The order of the levels of a one-electron model of Ho²⁺

In the continuum in three dimensions, H = −½∇² + V(r) in atomic units, with V(r) = −(3 + 64/(1 + 4.1(e^(1.4r) − 1)))/r. The parameters are round model values. A level's label starts with its number of radial nodes plus ℓ + 1. In what order do the bound levels come, as 65 spin-½ particles fill them, and how short a proof does each step have?

Bounds are rounded outwards (lower ones down, upper ones up), and each staircase's heights away from the curve that it bounds, sometimes with an extra margin. Gaps between levels come from the printed numbers.

At a fixed energy ε, w = √r times the radial function obeys w″ = Qw in the variable ln r, with Q = (ℓ + ½)² + 2r²(V − ε). By Sturm's theorem its zeros count the sector's levels below ε, and raising Q can only remove zeros. So a staircase above Q can prove that one level is below ε, and a staircase below Q that the next is above. The table lists consecutive levels from a validated integration, leaving out the deepest, with the running number of states. It then gives the gap to the next level, between the middles of their intervals and relative to the lower one's binding energy, a separating ε, and the fewest steps found for the two staircases, with at most 60 each and round radii.

level | E between | states | gap | ε | steps
3d | −49.66 and −49.65 | 28 | 69% | −32 | 7 + 11
4s | −15.21 and −15.20 | 30 | 17% | – | none found
4p | −12.68 and −12.67 | 36 | 37% | −10 | 31 + 22
4d | −8.039 and −8.038 | 46 | 62% | −6 | 21 + 17
5s | −3.057 and −3.056 | 48 | 25% | – | none found
4f | −2.2956 and −2.2955 | 62 | 0.91% | – | none found
5p | −2.2746 and −2.2745 | 68 | 53% | −1.4 | 20 + 23
5d | −1.067 and −1.066 | 78 | 25% | – | none found
6s | −0.7988 and −0.7987 | 80 | 22% | – | none found
6p | −0.6219 and −0.6218 | 86 | – | – | –
In this model the 65 particles leave three places free in 5p.

Two of these pairs of staircases are written out below. On a step of height ±k², let a be k times its length in ln r. Then y = w′/w becomes k(y + k tanh a)/(k + y tanh a) for +k², and k(y − k tan a)/(k + y tan a) for −k². A finite first step starts w at y = k, and the last step adds a zero if it's entered with y < −k. A wall is an infinitely high step, which starts w at zero or ends the count. Each row gives the radius where a step ends, its height (proved in interval arithmetic), a, the new y and the zeros so far. The proof itself uses unrounded a and y.

For 3d < −32, Q = 6.25 − 6r + 64r² − 1280r/(41e^(1.4r) − 31), and a staircase above Q must give at least one zero:
r | height | a | y | zeros
0.056 | 6.26 | – | 2.502 | 0
0.092 | 0.75 | 0.4299 | 1.314 | 0
0.13 | −1.29 | 0.3927 | 0.5704 | 0
0.275 | −2.59 | 1.206 | −1.889 | 0
0.37 | 0.28 | 0.1570 | −4.069 | 0
0.58 | 12.2 | 1.570 | 12.69 | 1
∞ | wall | – | – | 1

For 4s > −32, Q = 0.25 − 6r + 64r² − 1280r/(41e^(1.4r) − 31), and a staircase below Q must give at most three zeros:
r | height | a | y | zeros
0.0012 | 0.09 | – | 0.3000 | 0
0.0031 | −0.16 | 0.3796 | 0.1081 | 0
0.0057 | −0.49 | 0.4263 | −0.1961 | 0
0.0096 | −0.97 | 0.5134 | −0.8465 | 0
0.0155 | −1.65 | 0.6154 | −3.285 | 0
0.044 | −4.36 | 2.179 | −0.08689 | 1
0.065 | −5.86 | 0.9446 | −3.613 | 1
0.36 | −9.41 | 5.251 | 0.5125 | 3
0.46 | −6.12 | 0.6064 | −1.052 | 3
0.59 | −1.48 | 0.3028 | −1.962 | 3
∞ | 6.93 | – | k ≈ 2.632 | 3

For 4d < −6, Q = 6.25 − 6r + 12r² − 1280r/(41e^(1.4r) − 31), and a staircase above Q must give at least two zeros:
r | height | a | y | zeros
0.033 | 6.26 | – | 2.502 | 0
0.051 | 2.53 | 0.6924 | 1.778 | 0
0.065 | 0.97 | 0.2389 | 1.412 | 0
0.078 | −0.07 | 0.04824 | 1.112 | 0
0.091 | −0.92 | 0.1479 | 0.8267 | 0
0.105 | −1.67 | 0.1849 | 0.5225 | 0
0.12 | −2.39 | 0.2064 | 0.1856 | 0
0.135 | −3.07 | 0.2064 | −0.1773 | 0
0.155 | −3.66 | 0.2643 | −0.7129 | 0
0.18 | −4.34 | 0.3115 | −1.555 | 0
0.27 | −5.03 | 0.9094 | −40.62 | 0
0.46 | −6.48 | 1.356 | 0.7240 | 1
0.54 | −5.76 | 0.3848 | −0.2211 | 1
0.61 | −4.89 | 0.2695 | −0.8556 | 1
0.68 | −3.85 | 0.2132 | −1.414 | 1
0.76 | −2.45 | 0.1741 | −2.008 | 1
0.86 | −0.45 | 0.08292 | −2.747 | 1
0.98 | 2.3 | 0.1981 | −3.795 | 1
1.2 | 8.21 | 0.5803 | −7.469 | 1
1.85 | 31.63 | 2.434 | 6.273 | 2
∞ | wall | – | – | 2

For 5s > −6, Q = 0.25 − 6r + 12r² − 1280r/(41e^(1.4r) − 31), and a staircase below Q must give at most four zeros:
r | height | a | y | zeros
0.0011 | 0.1 | – | 0.3162 | 0
0.00255 | −0.1 | 0.2659 | 0.1809 | 0
0.0041 | −0.3 | 0.2601 | 0.03225 | 0
0.0056 | −0.5 | 0.2205 | −0.1249 | 0
0.008 | −0.8 | 0.3190 | −0.4407 | 0
0.0115 | −1.2 | 0.3975 | −1.084 | 0
0.0175 | −1.9 | 0.5787 | −4.080 | 0
0.042 | −4.3 | 1.815 | 0.4759 | 1
0.054 | −5.3 | 0.5786 | −0.9055 | 1
0.074 | −6.7 | 0.8156 | −5.816 | 1
0.16 | −10.5 | 2.499 | −1.446 | 2
0.7 | −12.9 | 5.301 | 2.455 | 4
0.83 | −9.6 | 0.5278 | 0.4439 | 4
0.99 | −7.1 | 0.4697 | −0.8378 | 4
1.2 | −3.5 | 0.3599 | −1.854 | 4
1.55 | 2.2 | 0.3796 | −2.407 | 4
∞ | 13.7 | – | k ≈ 3.701 | 4